Certified correlations of a spin-½ Heisenberg strip with three sites, one triangle and one pentagon per cell

Each cell n ∈ ℤ has spins aₙ, bₙ and cₙ of length ½ (ħ = 1), and

H = Σₙ [aₙ·bₙ + aₙ·cₙ + bₙ·cₙ + bₙ·aₙ₊₁ + cₙ·aₙ₊₂].

Bound the mean of O = bₙ·cₙ, averaged over n, in every ground state, and then other correlations.

Bounds, including those on probabilities, are rounded outwards (lower ones down, upper ones up). Widths and probabilities come from the printed bounds.

The spectrum of O runs from −0.75 to 0.25. A matrix-product state of bond dimension χ = 48 has energy at most U = −1.3991 per cell. A ground state of H is a trial state for H + tΣₙO, so if that operator's energy is at least L(t), then t⟨O⟩ ≥ L(t) − U.

For t = 2, that operator is the sum of the translates of

K = a₂·b₂ + a₂·c₂ + 1.5 b₁·c₁ + 1.5 b₂·c₂ + 0.4 b₁·a₂ + 0.6 b₂·a₃ + c₁·a₃.

The sectors of K begin at −2.6741 for total spin 0, −2.423 for 1, −0.478 for 2 and 1.75 for 3. So ⟨O⟩ ≥ (−2.675 + 1.3991)/2 ≥ −0.638.

For t = −0.5, take

K = a₃·b₃ + a₃·c₃ + 0.5 b₃·c₃ + b₂·a₃ + c₁·a₃.

The cluster also holds a₂ and c₂, which this operator leaves free but the sectors count. The sectors of K begin at −1.375 for total spin ½, −1.375 for 3/2, −1.375 for 5/2 and 1.125 for 7/2. So ⟨O⟩ ≤ (−1.375 + 1.3991)/(−0.5) ≤ −0.048.

Averaged over translations, any state's density matrix on the consecutive sites a₁, b₁, c₁, a₂, b₂, c₂, a₃, b₃, c₃, a₄, b₄ (written a₁…b₄) has equal marginals on its first and last eight spins. Minimizing the energy over all such matrices, at round values of t picked with hindsight from the optimization below, gives:

t | L(t) | ⟨O⟩
−0.5 | −1.347 | ≤ −0.104
−0.2 | −1.3554 | ≤ −0.218
−0.1 | −1.3943 | ≤ −0.048
0.2 | −1.5202 | ≥ −0.606
0.5 | −1.659 | ≥ −0.520
1 | −1.919 | ≥ −0.520

With t optimized for each side, and shown rounded, the interval closes as follows. Each row rests on separate certificates, which are not printed. At infinite t, H drops out, which leaves a bound on O alone, such as an end of its spectrum. Widths are fractions of the operator's spectral range.

best cluster tried of each length, by L(0) | L(0) | best t (lower, upper) | ⟨O⟩ | width | time
c₁…a₃ | −1.75001 | ∞, −∞ | −0.75 to 0.25 | 100% | 0.04 s
b₁…a₃ | −1.722 | 2.6, −54 | −0.631 to 0.25 | 88% | 0.05 s
c₁…c₃ | −1.563 | ∞, −0.4015 | −0.75 to −0.136 | 61% | 0.07 s
c₁…a₄ | −1.453 | 0.88, −0.35 | −0.532 to −0.154 | 38% | 0.1 s
b₁…a₄ | −1.445 | 0.74, −0.35 | −0.516 to −0.184 | 33% | 0.2 s
c₁…c₄ | −1.436 | 0.72, −0.315 | −0.518 to −0.251 | 27% | 0.4 s
a₁…b₄ | −1.435 | 0.707, −0.303 | −0.514 to −0.257 | 26% | 2 s

Without any U, a₁…b₄ allows −0.75 to 0.25; with U = −0.812 (χ = 1), −0.749 to 0.25; with U = −1.181 (χ = 2), −0.669 to 0.245; with U = −1.366 (χ = 4), −0.553 to −0.151; with U = −1.3894 (χ = 8), −0.527 to −0.225.

The same method bounds other means. The last two columns, from the density matrix that gives L(0) and from the trial state, are uncertified.

operator | spectral range | proved on a₁…b₄ | width | at L(0) | trial state
aₙ·bₙ | 1 | −0.130 to 0.189 | 32% | 0.092 | 0.074
aₙ·cₙ | 1 | −0.410 to −0.118 | 29% | −0.278 | −0.250
bₙ·cₙ | 1 | −0.514 to −0.257 | 26% | −0.412 | −0.403
bₙ·aₙ₊₁ | 1 | −0.590 to −0.331 | 26% | −0.501 | −0.501
cₙ·aₙ₊₂ | 1 | −0.467 to −0.207 | 26% | −0.336 | −0.320
cₙ·aₙ₊₁ | 1 | 0.053 to 0.240 | 19% | 0.181 | 0.183
cₙ·bₙ₊₁ | 1 | 0.087 to 0.229 | 14% | 0.174 | 0.163
aₙ·aₙ₊₁ | 1 | −0.220 to 0.058 | 28% | −0.079 | −0.070
bₙ·bₙ₊₁ | 1 | −0.266 to 0.038 | 30% | −0.119 | −0.098

These averages over n have consequences. The spins bₙ and cₙ are entangled for at least some n, as −0.257 < −0.25, the limit for separable states, and form a singlet with mean probability 50.7 to 76.4%. The spins bₙ and aₙ₊₁ are entangled for at least some n, as −0.331 < −0.25, and form a singlet with mean probability 58.1 to 84.0%. The signs of ⟨aₙ·bₙ⟩, ⟨aₙ·aₙ₊₁⟩ and ⟨bₙ·bₙ₊₁⟩ stay open.